Building a superpotential for a sum of inverse powers, one function at a time

In the continuum in three dimensions, H = −∇² + V(r) (ħ = 1, mass ½), with V(r) = −6/r + 0.5/r⁴. Bound the lowest level E with ℓ = 0 and with ℓ = 1 by factorizing H. Errors are relative to the binding energy.

Bounds are rounded outwards (lower ones down, upper ones up). Errors come from the printed numbers, unless stated otherwise.

For ℓ = 0 and any φ(r), let A = d/dr − 1/r + φ. On reduced radial functions H = A†A + L, where L = V + φ′ + 2φ/r − φ², so E ≥ inf L (Barta), as A†A ≥ 0. If the solution of Au = 0 has a finite norm and energy, it gives the upper bound ⟨L⟩. Maximizing inf L is a convex problem. Of 28 candidate terms, each step adds the one that does best and can be rounded and proved in interval arithmetic, with near ties going to the shorter formula. A few of the others, picked by rank, are compared with it, using unrounded and uncertified optima. The tables give each step's bounds, L at a few radii, and the time to round and prove the lower bound. Errors are measured from the middle of the node count's interval.

1. Alone, r/(4 + r²) leaves an error of 29%. Using r/√(1 + r²) instead would make it 1.1 times as large, and using r e^(−0.5r) instead would make it 1.1 times as large. With φ = 6r/(4 + r²), L = 0.5/r⁴ − 6/r + 18/(4 + r²) − 48r²/(4 + r²)² ≥ −3.85, tightest at r ≈ 0.87.
2. Adding 1/r² removes 80% of the error. That gain would be 54% as large with 1/r, 37% with 1/(0.5 + r) and 20% with r/√(0.25 + r²). With φ = 5.5r/(4 + r²) − 0.53/r², L = 0.2191/r⁴ − 6/r + 5.83/(r(4 + r²)) + 16.5/(4 + r²) − 41.25r²/(4 + r²)² ≥ −3.15, tightest at r ≈ 0.67 and 1.9. Here u = r (4 + r²)^(−2.75) exp(−0.53/r).
3. Adding r e^(−0.5r) removes 79% of the error. That gain would be 88% as large with r/√(0.25 + r²), 61% with 1/√r and 40% with r e^(−r²). With φ = −12r/(4 + r²) − 0.694/r² + 5.92r e^(−0.5r), L = 0.018364/r⁴ − 6/r + 8.21696e^(−0.5r)/r + 17.76e^(−0.5r) − 2.96r e^(−0.5r) − 16.656/(r(4 + r²)) − 36/(4 + r²) − 35.0464r²e^(−r) + 142.08r²e^(−0.5r)/(4 + r²) − 120r²/(4 + r²)² ≥ −3.011, tightest at r ≈ 0.94 and 2.0.
4. Adding r/√(1 + r²) removes 38% of the error. That gain would be 19% as large with a constant. With φ = −11r/(4 + r²) − 0.688/r² + 4.4r e^(−0.5r) + 1.022r/√(1 + r²), φ′ = 11(2 + r)(r − 2)/(4 + r²)² + 1.376/r³ + 2.2(2 − r)e^(−0.5r) + 1.022/(1 + r²)^(3/2) and L ≥ −2.997, tightest at r ≈ 0.50, 1.0 and 2.3.
5. Adding a constant removes 68% of the error. That gain would be 89% as large with 1/√r. With φ = −3.4r/(4 + r²) − 0.7/r² + 0.94r e^(−0.5r) + 1.387r/√(1 + r²) + 0.339, φ′ = 3.4(2 + r)(r − 2)/(4 + r²)² + 1.4/r³ + 0.47(2 − r)e^(−0.5r) + 1.387/(1 + r²)^(3/2) and L ≥ −2.9815, tightest at r ≈ 0.54 and 1.3.

A validated node count gives −2.9741547 < E < −2.9741546.
step | lower | error | upper | error | L(0.4) | L(0.9) | L(1.4) | L(2.1) | L(4) | time
1 | −3.85 | 29% | ∞ | – | 8.41 | −3.84 | −3.78 | −3.68 | −2.52 | 20 ms
2 | −3.15 | 5.9% | −2.950 | 0.81% | 0.65 | −3.00 | −3.04 | −3.13 | −2.25 | 30 ms
3 | −3.011 | 1.2% | u ∉ L² | – | −2.950 | −3.010 | −2.999 | −3.008 | −2.117 | 60 ms
4 | −2.997 | 0.77% | −2.9689 | 0.18% | −2.907 | −2.993 | −2.978 | −2.992 | −2.440 | 0.1 s
5 | −2.9815 | 0.25% | −2.974107 | 0.0016% | −2.853 | −2.9675 | −2.9811 | −2.9770 | −2.9068 | 0.2 s

Refitting without one term multiplies the final unrounded error by 2.4 (r/(4 + r²)), 80 (1/r²), 1.9 (r e^(−0.5r)), 4.7 (r/√(1 + r²)) and 3.1 (a constant). At step 5 the dual optimum (uncertified), the lowest-energy distribution that these terms can't rule out, puts probabilities 0.0893, 0.7435 and 0.1672 at r ≈ 0.5459, 1.335 and 2.598. Its ⟨r⟩ ≈ 1.48 and ⟨V⟩ ≈ −4.09 compare with the true 1.51 and −4.08.

For ℓ = 1, L = V + φ′ + 4φ/r − φ².

1. Alone, r/√(1 + r²) leaves an error of 8.1%. Using r e^(−0.5r) instead would make it about the same, and using r/(4 + r²) instead would make it 1.1 times as large. With φ = 1.41r/√(1 + r²), L = 0.5/r⁴ − 6/r + 7.05/√(1 + r²) − 1.9881r²/(1 + r²) − 1.41r²/(1 + r²)^(3/2) ≥ −2.03, tightest at r ≈ 0.90. Here u = r² exp(−1.41√(1 + r²)).
2. Adding r e^(−4r²) removes 65% of the error. That gain would be 76% as large with r/√(4 + r²). With φ = 1.376r/√(1 + r²) − 2.3r e^(−4r²), L = 0.5/r⁴ − 6/r + 6.88/√(1 + r²) − 1.893376r²/(1 + r²) − 1.376r²/(1 + r²)^(3/2) − 11.5e^(−4r²) + 18.4r²e^(−4r²) + 6.3296r²e^(−4r²)/√(1 + r²) − 5.29r²e^(−8r²) ≥ −1.932, tightest at r ≈ 1.3 and 5.9. Here u = r² exp(−1.376√(1 + r²) − 0.2875e^(−4r²)).
3. Adding r/(4 + r²) removes 19% of the error. That gain would be 96% as large with r e^(−0.25r²). With φ = 1.3r/√(1 + r²) − 2.4r e^(−4r²) + 0.3r/(4 + r²), φ′ = 1.3/(1 + r²)^(3/2) + 2.4(8r² − 1)e^(−4r²) − 0.3(2 + r)(r − 2)/(4 + r²)² and L ≥ −1.922, tightest at r ≈ 1.4 and 3.0.

A validated node count gives −1.8786 < E < −1.8785.
step | lower | error | upper | error | L(0.6) | L(1.3) | L(2) | L(2.9) | L(5) | time
1 | −2.03 | 8.1% | −1.73 | 7.9% | −0.94 | −1.93 | −1.91 | −1.95 | −1.99 | 30 ms
2 | −1.932 | 2.8% | −1.809 | 3.7% | −1.855 | −1.932 | −1.899 | −1.912 | −1.930 | 60 ms
3 | −1.922 | 2.3% | −1.809 | 3.7% | −1.872 | −1.919 | −1.909 | −1.921 | −1.895 | 60 ms

These factorizations alone put the excitation energy between 1.05 and 1.18.